Contact forces on a line: energy bounds for AAABC with masses 1 : 6 : 1

Particles on a continuous line, at zero total momentum, have H = Σpᵢ²/2mᵢ − Σgᵢⱼ δ(xᵢ − xⱼ), with ħ = 1, masses m_A = 1, m_B = 6 and m_C = 1, and couplings g_AA = 1, g_AB = 4, g_AC = 3 and g_BC = 1. Like particles are bosons. Bound the bottom E of the spectrum of AAABC, and test its stability.

Bounds given as decimals are rounded outwards (lower ones down, upper ones up), and decimal values of ε down. Percentages come from the printed numbers.

Pairs. If the kinetic energy is shared out as Σaᵢⱼpᵢⱼ², with pᵢⱼ conjugate to xᵢ − xⱼ, each attractive pair contributes at least −g²/4a. With μ the reduced mass, the naive a = 1/(8μ) drops the pairs' overall motion, and Hall and Post's a = (mᵢ + mⱼ)/(2μΣm) does not. Their optimized version also mixes spectators' momenta into each pᵢⱼ (particles are numbered alphabetically). Percentages are gaps to the best upper bound, relative to its size.
The attractive pairs AA, AB, AC and BC get a = (1/4, 7/48, 1/4, 7/48) and E ≥ 3 × (−1) + 3 × (−192/7) + 3 × (−9) − 12/7 = −114 (153%), or a = (1/5, 49/120, 1/5, 49/120) and E ≥ 3 × (−5/4) + 3 × (−480/49) + 3 × (−45/4) − 30/49 = −135/2 (50%). With p₁₂ = (p₁ − p₂)/2, p₁₄ = (p₁ − p₄)/2 − (7/20)(p₂ + p₃) − (1/4)p₅, p₁₅ = (p₁ − p₅)/2 + (1/17)p₄ and p₄₅ = (p₄ − p₅)/2 + (7/24)(p₁ + p₂ + p₃), the shares can be a = (0.13514, 0.40897, 0.41262, 0.12007), rounded down, and E ≥ −53.34 (18%).

Orderings. Cut space into the orderings of the particles, and split each contact's g into shares y and y′ for the two orderings that meet there. In one ordering, give the particles numbers u that step up by y from left to right. Completing the squares |∂ᵢΨ + 2mᵢuᵢΨ|², with Σmu shifted to 0, absorbs those shares and leaves the energy ε = −2[Σmu² − (Σmu)²/Σm], so E ≥ min ε. One choice is y = g/2. Another is Barta's, 2mᵢuᵢ = −∂ᵢ ln ψ for ψ = exp(−Σκᵢⱼ|xᵢ − xⱼ|) with κ = μg, and then ε is ψ's local energy. Mirror images are counted together.
Here κ = 1/2 (AA), 24/7 (AB), 3/2 (AC) and 6/7 (BC).
ordering | ε for y = g/2 | 2mu from ψ | its ε
AAABC | −146/5 | −83/14, −69/14, −55/14, 66/7, 75/14 | −5801/98
AAACB | −131/5 | −83/14, −69/14, −55/14, 51/14, 78/7 | −5333/98
AABAC | −264/5 | −83/14, −69/14, 18/7, 41/14, 75/14 | −4793/98
AABCA | −141/5 | −83/14, −69/14, 18/7, 33/14, 83/14 | −4961/98
AACAB | −459/5 | −83/14, −69/14, 9/14, −13/14, 78/7 | −3989/98
AACBA | −136/5 | −83/14, −69/14, 9/14, 30/7, 83/14 | −4805/98
ABAAC | −1041/20 | −83/14, −30/7, 27/14, 41/14, 75/14 | −3881/98
ABACA | −1521/20 | −83/14, −30/7, 27/14, 33/14, 83/14 | −4049/98
ACAAB | −369/5 | −83/14, −33/14, −27/14, −13/14, 78/7 | −3233/98
BAAAC | −251/5 | −78/7, 13/14, 27/14, 41/14, 75/14 | −3065/98
Halving is limited by AACAB, where u = (0, 1/2, 2, 7/2, 11/2) and E ≥ −2[198 − 39²/10] = −459/5 (103%). Barta's choice is limited by AAABC, and gives E ≥ −5801/98 (31%).

Best shares. Maximizing min ε, with y + y′ ≥ g at each contact, is a convex problem, whose solution is rounded here. The last column compares its multipliers with the orderings' probabilities in the best one-term trial state, each rounded so that they add up to 1.
ordering | y | ε | probability
AAABC | 0.5, 0.5, 2.4, 1.48 | −45.42 | 0.108 / 0.094
AAACB | 0.5, 0.5, 3.15, −0.48 | −45.45 | 0.044 / 0.043
AABAC | 0.5, 2.31, 1.6, 1.04 | −45.37 | 0.160 / 0.152
AABCA | 0.5, 2.45, 0.81, 1.96 | −45.41 | 0.148 / 0.144
AACAB | 0.5, 2.18, −0.15, 1.56 | −45.40 | 0.051 / 0.055
AACBA | 0.5, 2.56, 0.19, 2.44 | −45.42 | 0.115 / 0.114
ABAAC | 2.23, 1.69, 0.5, 1.38 | −45.30 | 0.134 / 0.138
ABACA | 2.35, 1.55, 0.44, 1.62 | −45.23 | 0.130 / 0.131
ACAAB | 1.38, 0.82, 0.5, 1.65 | −45.45 | 0.055 / 0.063
BAAAC | 1.77, 0.5, 0.5, 1.62 | −45.38 | 0.055 / 0.066
So E ≥ −45.45, and with six decimals in y, E ≥ −45.37 (0.55%, 0.1 s).

Upper bounds. The state exp(−Σ c × gap between neighbours) is continuous if each rate c depends only on the two groups that the gap separates, and an ordering then has weight Π1/c, as does its mirror image.
Barta's ψ has c = 83/14 (A|AABC), 78/7 (B|AAAC), 75/14 (C|AAAB), 76/7 (AA|ABC), 143/14 (AB|AAC), 58/7 (AC|AAB) and 207/14 (BC|AAA), and the weighted mean of its ε gives E ≤ −44.65. Rates (5.8, 12, 5.5, 10, 11, 8.7, 14) give −44.82, and a sum of six such terms gives −45.12 (8.3 s).

Result. The same method bounds the fragments, whose energies are the break-up thresholds. For the whole cluster, −45.37 ≤ E ≤ −45.12. The thresholds obey E(AAAB) ≥ −26.77, E(AABC) ≥ −26.72, E(AAB) + E(AC) ≥ −17.95 and E(AAC) + E(AB) ≥ −12.68, and the rest are no lower than the last, so AAABC is stable by at least 18.